Si–H stretches of fluoro(difluoromethyl)silane with 2 quanta

In fluoro(difluoromethyl)silane (SMILES F[SiH2]C(F)F), with the dihedral H–C–Si–F near 60°, take 2 Si–H bonds that share their Si atom, namely those of the SiH₂ group, and no other motion. With Δrᵢ a bond's extension and Morse parameters a = (1.46, 1.47) Å⁻¹, let xᵢ = aᵢΔrᵢ ∈ ℝ, pᵢ = −i∂/∂xᵢ and yᵢ = 1 − exp(−xᵢ). Masses, angles and B3LYP/def2-SVP force constants, rounded, give in cm⁻¹

H = 36.9p₁² + 37.4p₂² − p₁p₂ + 35300y₁² + 34500y₂² + 460y₁y₂.

With eigenvalues E₀ ≤ E₁ ≤ … counted by multiplicity, enclose the cluster E₃ to E₅, in which the bonds share 2 quanta. All claims are about this model, not about experiment.

Bounds, including derived ones and the highest Ritz value, are rounded outwards (lower ones down, upper ones up), and the fraction paid for each cross term is rounded up. Percentages come from the printed numbers.

Uncoupled, the Morse levels are 2282.604(v + ½) − 36.9(v + ½)² for bond 1 and 2271.827(v + ½) − 37.4(v + ½)² for bond 2. In products of those states the cluster's diagonal energies are 6603.1 for |20⟩; 6665.6 for |11⟩; 6578.5 for |02⟩. Moving one quantum gives elements such as ⟨20|H|11⟩ = −10.3 and ⟨11|H|02⟩ = −10.2; for harmonic bonds 1 and 2 with a single quantum it would be −0.5·30.65 + 230/30.65 = −7.8, where 30.65 is the geometric mean of √(35300/36.9) and √(34500/37.4). The eigenvalues of this block are the usual local-mode estimate, and are not bounds.

To count levels, pay for each cross term out of its two squares (2|ab| ≤ a² + b²). That leaves 0.986 of the pᵢ² terms and 0.993 of the yᵢ² terms, so H is at least a sum of Morse oscillators with levels 2258.622(v + ½) − 36.3834(v + ½)² for bond 1 and 2247.959(v + ½) − 36.8764(v + ½)² for bond 2. It gives E₃ ≥ 6509.6, which is 67.3 too low. But it has just 6 states with at most 2 quanta, and the lowest of the others, |03⟩, proves E₆ ≥ 8536.3.

That is 1868 above the highest Ritz value in those 6 products, 6668.46, so Temple's inequality, with that Ritz vector's variance, gives E₅ ≥ 6667.43. For the other levels it would divide by spacings inside the cluster. Lehmann's method needs only the outer gap: if (H − λ)(H − 8536.3) is negative on a j-dimensional space, then E_(6−j) > λ. The table gives the distance between Lehmann's and Ritz's bounds before rounding (but with their floating-point margins), for three levels and for the widest in the cluster, which is also given relative to the cluster's spread of 91.1.

quanta in the basis | functions | E₀ | E₃ | E₅ | widest | widest/spread | time
≤ 2 | 6 | 0.0053 | 0.74 | 1.0 | 1.0 | 1.1% | 20 ms
≤ 4 | 15 | 2.1×10⁻⁵ | 0.081 | 0.082 | 0.083 | 0.091% | 20 ms
≤ 6 | 28 | 1.9×10⁻⁷ | 0.00070 | 0.00063 | 0.00070 | 0.00077% | 20 ms
≤ 8 | 45 | 2.2×10⁻⁸ | 1.1×10⁻⁵ | 8.4×10⁻⁶ | 1.1×10⁻⁵ | 1.2×10⁻⁵% | 30 ms

The best enclosures are 2258.65028 ≤ E₀ ≤ 2258.65029 and the following. The last column is the Ritz state's weight on products with all quanta in one bond, uncertified.

level | enclosure | block's eigenvalue | which is | weight
E₃ | [6576.90279, 6576.90281] | 6577.236 | too high | 0.99
E₄ | [6601.22831, 6601.22833] | 6601.562 | too high | 0.98
E₅ | [6668.01294, 6668.01296] | 6668.344 | too high | 0.04

The same calculation encloses the lower clusters. The lowest 2 levels of a cluster span [18.977, 18.978] with 1 quantum and [24.325, 24.326] with 2. So for these Si–H bonds the span provably grows from 1 to 2 quanta.

Gaps and ratios use the printed bounds unless stated. Intermediate decimals and uncertified values are each rounded from full precision.